A particle in a polyomino of 17 squares

A B C D ·
E F G H ·
I J K L M
N O P Q ·

A to Q are unit squares. Bound the lowest eigenvalue λ of the continuum −∇² in the lettered region, with ψ = 0 on its walls. Where is the coarse lower bound's slack?

Bounds are rounded outwards (lower ones down, upper ones up). Gaps come from the printed bounds.

Enlarging the region lowers λ, so the enclosing 5×4 box gives λ ≥ π²(1/25 + 1/16) ≥ 1.011. Rounding it into a disc of the same area 17 also lowers it (Faber–Krahn), so λ ≥ 2.4048²π/17 ≥ 1.068. Along a wall-to-wall chord of length ℓ, the kinetic energy is at least π²/ℓ² per unit probability. Summed over the axis-parallel chords through a point, 1/ℓ² is 1/25 + 1/16 = 41/400 in I, J, K and L; 1/16 + 1/16 = 1/8 in A, B, C, D, E, F, G, H, N, O, P and Q; 1/25 + 1 = 26/25 in M. So λ ≥ 41π²/400 ≥ 1.011.

The inscribed 4×4 rectangle ABCDEFGHIJKLNOPQ gives λ ≤ π²/8 ≤ 1.234. A better trial state mixes the normalized ground states of two rectangles, each extended by zero: u₁ on ABCDEFGHIJKLNOPQ (4×4, level 1.234) and u₂ on IJKLM (5×1, level 10.27). Where they overlap, (∫uᵢuⱼ, ∫∇uᵢ·∇uⱼ) is (0.538, 0.546) for u₁u₂. These are rounded to the safe side, and ψ = 100u₁ + u₂ has ∫ψ² ≥ 10108.6 and ∫|∇ψ|² ≤ 12459.47, so λ ≤ 1.233.

Hersch's method gives each shared edge its own number p, and adds p∫ψ² over that edge to the energy on one side and −p∫ψ² on the other, which changes nothing in total. Each square then separates into intervals with these Robin coefficients at their ends (∞ at walls), and λ is at least the lowest square's level. The table gives each interval's two coefficients and its ground state, with rounded constants and coordinates measured within the square, and adds up the exact levels, each rounded down.

square | x ends: ground state | y ends: ground state | level ≥
A | (∞, −0.795): sin(0.768x) | (−0.787, ∞): sin(0.783(1−y)) | 0.590 + 0.612 = 1.202
B | (0.795, −0.025): cos(0.769x − 0.80) | (−0.788, ∞): sin(0.781(1−y)) | 0.591 + 0.609 = 1.200
C | (0.025, 0.777): cos(0.801x − 0.031) | (−0.806, ∞): sin(0.748(1−y)) | 0.641 + 0.559 = 1.200
D | (−0.777, ∞): sin(0.800(1−x)) | (−0.805, ∞): sin(0.750(1−y)) | 0.639 + 0.562 = 1.201
E | (∞, −0.796): sin(0.767x) | (−0.003, 0.787): cos(0.784y + 0.0038) | 0.587 + 0.614 = 1.201
F | (0.796, −0.028): cos(0.767x − 0.80) | (−0.005, 0.788): cos(0.783y + 0.0064) | 0.588 + 0.612 = 1.200
G | (0.028, 0.689): cos(0.768x − 0.036) | (−0.014, 0.806): cos(0.782y + 0.018) | 0.589 + 0.612 = 1.201
H | (−0.689, ∞): sin(0.936(1−x)) | (−0.23, 0.805): cos(0.571y + 0.38) | 0.877 + 0.325 = 1.202
I | (∞, −0.798): sin(0.763x) | (0.783, 0.003): cos(0.787y − 0.78) | 0.582 + 0.619 = 1.201
J | (0.798, −0.036): cos(0.762x − 0.81) | (0.782, 0.005): cos(0.788y − 0.78) | 0.579 + 0.620 = 1.199
K | (0.036, 0.656): cos(0.760x − 0.047) | (0.769, 0.014): cos(0.790y − 0.77) | 0.577 + 0.623 = 1.200
L | (−0.656, 2.96): sin(0.451(1−x) + 0.15) | (0.973, 0.23): cos(0.999y − 0.77) | 0.203 + 0.997 = 1.200
M | (−2.96, ∞): sinh(2.94(1−x)) | (∞, ∞): sin(πy) | −8.665 + 9.869 = 1.204
N | (∞, −0.799): sin(0.761x) | (∞, −0.783): sin(0.790y) | 0.579 + 0.623 = 1.202
O | (0.799, −0.039): cos(0.759x − 0.81) | (∞, −0.782): sin(0.791y) | 0.576 + 0.626 = 1.202
P | (0.039, 0.595): cos(0.734x − 0.053) | (∞, −0.769): sin(0.814y) | 0.538 + 0.661 = 1.199
Q | (−0.595, ∞): sin(1.06(1−x)) | (∞, −0.973): sin(0.284y) | 1.121 + 0.080 = 1.201

Hence λ ≥ 1.199, set by J and P. Subdividing tightens this. Each row below uses the optimal p on its grid for the lower bound, and Rayleigh–Ritz with piecewise biquadratic functions for the upper one. Graded parts grow as 1:3:5:… from both ends.

parts per side | numbers p | functions | lower | upper | gap/upper | time
1 | 25 | 51 | 1.201 | 1.215 | 1.2% | 8 ms
2 equal | 118 | 237 | 1.2042 | 1.2131 | 0.73% | 20 ms
4 equal | 508 | 1017 | 1.2079 | 1.2122 | 0.35% | 40 ms
8 equal | 2104 | 4209 | 1.2099 | 1.2119 | 0.17% | 0.2 s
8 graded | 2104 | 4209 | 1.21082 | 1.21171 | 0.073% | 0.1 s
16 graded | 8560 | 17121 | 1.21141 | 1.21167 | 0.021% | 0.8 s

The certificate's 1.199 closes 91% of the gap between Faber–Krahn's 1.068 and the upper bound 1.21167.

With undivided squares, the best p makes all 17 levels equal, and their Lagrange multipliers act as probabilities. On the best trial state the 17 inequalities have a total slack of 1.21167 − 1.201 ≈ 0.011. The shares, uncertified, are:

square | multiplier | trial probability | slack
K | 17.1% | 17.1% | 0.5%
G | 16.7% | 16.7% | 0.9%
J | 15.9% | 16.2% | 0.1%
F | 15.8% | 16.1% | 0.1%
L | 5.3% | 4.7% | 76.6%
H | 4.1% | 4.0% | 8.7%
P | 3.9% | 3.8% | 0.8%
C | 3.6% | 3.7% | 0.1%
O | 3.6% | 3.6% | <0.1%
B | 3.5% | 3.6% | <0.1%
I | 3.5% | 3.5% | <0.1%
E | 3.4% | 3.5% | <0.1%
Q | 1.1% | 1.0% | 4.8%
D, N, A (each) | 0.8% | 0.8% | <0.1%
M | 0.1% | 0.1% | 7.4%